Four neutrons in the 0i13/2 shell with J = 0 and J = 12 pairing: bounds on the lowest I = 2 level

Four neutrons occupy one j = 13/2 orbit, a finite basis of 14 states, as in the simplest model of ¹⁸⁶Pb on a ¹⁸²Pb core. In MeV,
H = −n₀ − n₁₂,
where n_J counts the pairs of angular momentum J = 0, 2, …, 12. Bound E, the lowest of the four levels with total spin I = 2.

Bounds are rounded outwards (lower ones down, upper ones up), and the certificate's collected terms down. Gaps and percentages come from the printed numbers.

⟨H⟩ depends only on the mean n_J ≥ 0, so minimizing it under any conditions that every state obeys bounds E from below. There are 4·3/2 = 6 pairs, so E ≥ 6·(−1) = −6. Written as a sum over pairs, I² fixes X = 6 n₂ + 20 n₄ + 42 n₆ + 72 n₈ + 110 n₁₀ + 156 n₁₂ at I(I + 1) + 4·2·j(j + 1) = 6 + 390 = 396. These sum rules still give −6.00, at n₀ = 45/13 and n₁₂ = 33/13.

The square of the rank-k multipole operator (k = 2, …, 13) can't be negative. Recoupled into pairs, it is G_k = 4 + 2 Σ R_k(J) n_J ≥ 0, with R_k(J) = −14{13/2 13/2 J; 13/2 13/2 k} (a 6j symbol). With v particles unpaired (the seniority), the quasi-spin Casimir gives n₀ = (4 − v)(12 − v)/28. The levels divide into 1 with v = 2 and 3 with v = 4, so n₀ ≤ 5/7.

Of these 13 inequalities the minimum violates seven. Each step imposes the violated one that raises the bound most. Only the closest runners-up are named, and bounds come from the unrounded minima.
1. Imposing n₀ ≤ 5/7 gives E ≥ −3.15, at n₀ = 5/7, n₂ = 20/7 and n₁₂ = 17/7. In its place, G₁₃ (which was −2.9) would give −3.88, G₃ (which was −4.7) would give −4.09 and G₅ (which was −5.0) would give −4.19.
2. G₃ = 4 − (48620 n₀ + 31603 n₂ + 2105 n₄ − 19994 n₆ − 16654 n₈ + 10725 n₁₀ + 17303 n₁₂)/24310 is −2.87 there. Imposing G₃ ≥ 0 gives E ≥ −2.92, at n₀ = 5/7, n₂ ≈ 0.610, n₄ ≈ 2.48 and n₁₂ ≈ 2.20. In its place, G₁₃ (which was −1.1) would give −3.00 and G₅ (which was −0.58) would give −3.11.
Now all 13 hold. For a certificate, subtract the conditions with rounded multipliers, collect terms, and give all 6 pairs the lowest coefficient:
H ≥ H − 0.986 (5/7 − n₀) − 0.0806 G₃ + 0.00698 (X − 396)
≥ −3.791 + 0.147 n₀ + 0.146 n₂ + 0.146 n₄ + 0.226 n₆ + 0.447 n₈ + 0.803 n₁₀ + 0.146 n₁₂
≥ −3.791 + 6·0.146 ≥ −2.92.
Leaving out one group at a time, the linear program falls to −3.74 without seniority and to −3.15 without the odd-rank G_k, and can spare the even-rank G_k.

Trial states in this sector bound E from above. The one of seniority 2, with n_J ≈ 0.71, 1.12, 0.74, 0.73, 0.58, 0.62, 1.50, gives E ≤ −2.21. One of greatest G₂, with n_J ≈ 0.53, 0.90, 1.49, 0.96, 0.12, 0.01, 1.99, gives E ≤ −2.52. The best I = 2 vector in 53 determinants (20 ms), with n_J ≈ 0.60, 0.89, 1.40, 0.93, 0.17, 0.06, 1.96, gives E ≤ −2.55. The best vector's excess of 0.37 MeV over −2.92 comes from the certificate's terms (multiplier times value in the unrounded state), led by 0.986·0.114 for (5/7 − n₀) (30%), 0.0806·0.981 for G₃ (21%), 0.08·0.929 for n₆ (20%), 0.301·0.167 for n₈ (14%) and 0.657·0.0598 for n₁₀ (11%). The other 4% is rounding and smaller terms.

For O of the form a†a†a† (T1) or a†a†a (T2), the three-body terms of O†O + OO† ≥ 0 cancel, which leaves 34 matrix conditions on the n_J, of size ≤ 7. Step 2 violates ten, above all T2 at rank 7/2. That one implies −88 n₀ − 11 n₂ + 8 n₄ + 169 n₆ + 77 n₈ + 13 n₁₀ − 13 n₁₂ ≥ 0, where step 2 has −78, and this cut alone gives −2.87. With all 34, a minimum (uncertified) has n_J ≈ 0.71, 0.65, 1.78, 0.78, 0.00, 0.00, 2.08.
conditions | E ≥ | gap | time
sum rules | −6.00 | 411% | <1 ms
linear program | −2.92 | 44% | <1 ms
+ T1 | −2.92 | 44% | 10 ms
+ T2 | −2.79 | 29% | 40 ms
Gaps to the upper bound are shares of the 0.84 MeV of binding below −1.71, the mean energy of all states. So −2.79 ≤ E ≤ −2.55 MeV, with the lower bound from the T2 row, whose own certificate isn't printed.

Adding ⟨H⟩ ≤ −2.55 and extremizing each n_J encloses its mean in the true lowest state.
J | linear program | + T1, T2
0 | 0.34 to 0.72 | 0.47 to 0.72
2 | 0.00 to 2.09 | 0.00 to 1.37
4 | 0.00 to 3.45 | 0.33 to 2.68
6 | 0.00 to 2.48 | 0.21 to 2.12
8 | 0.00 to 1.21 | 0.00 to 0.90
10 | 0.00 to 0.56 | 0.00 to 0.42
12 | 1.83 to 2.21 | 1.83 to 2.08
An average state has n₀ = 6/91, so the lowest one has at least 7.1 times as many J = 0 pairs.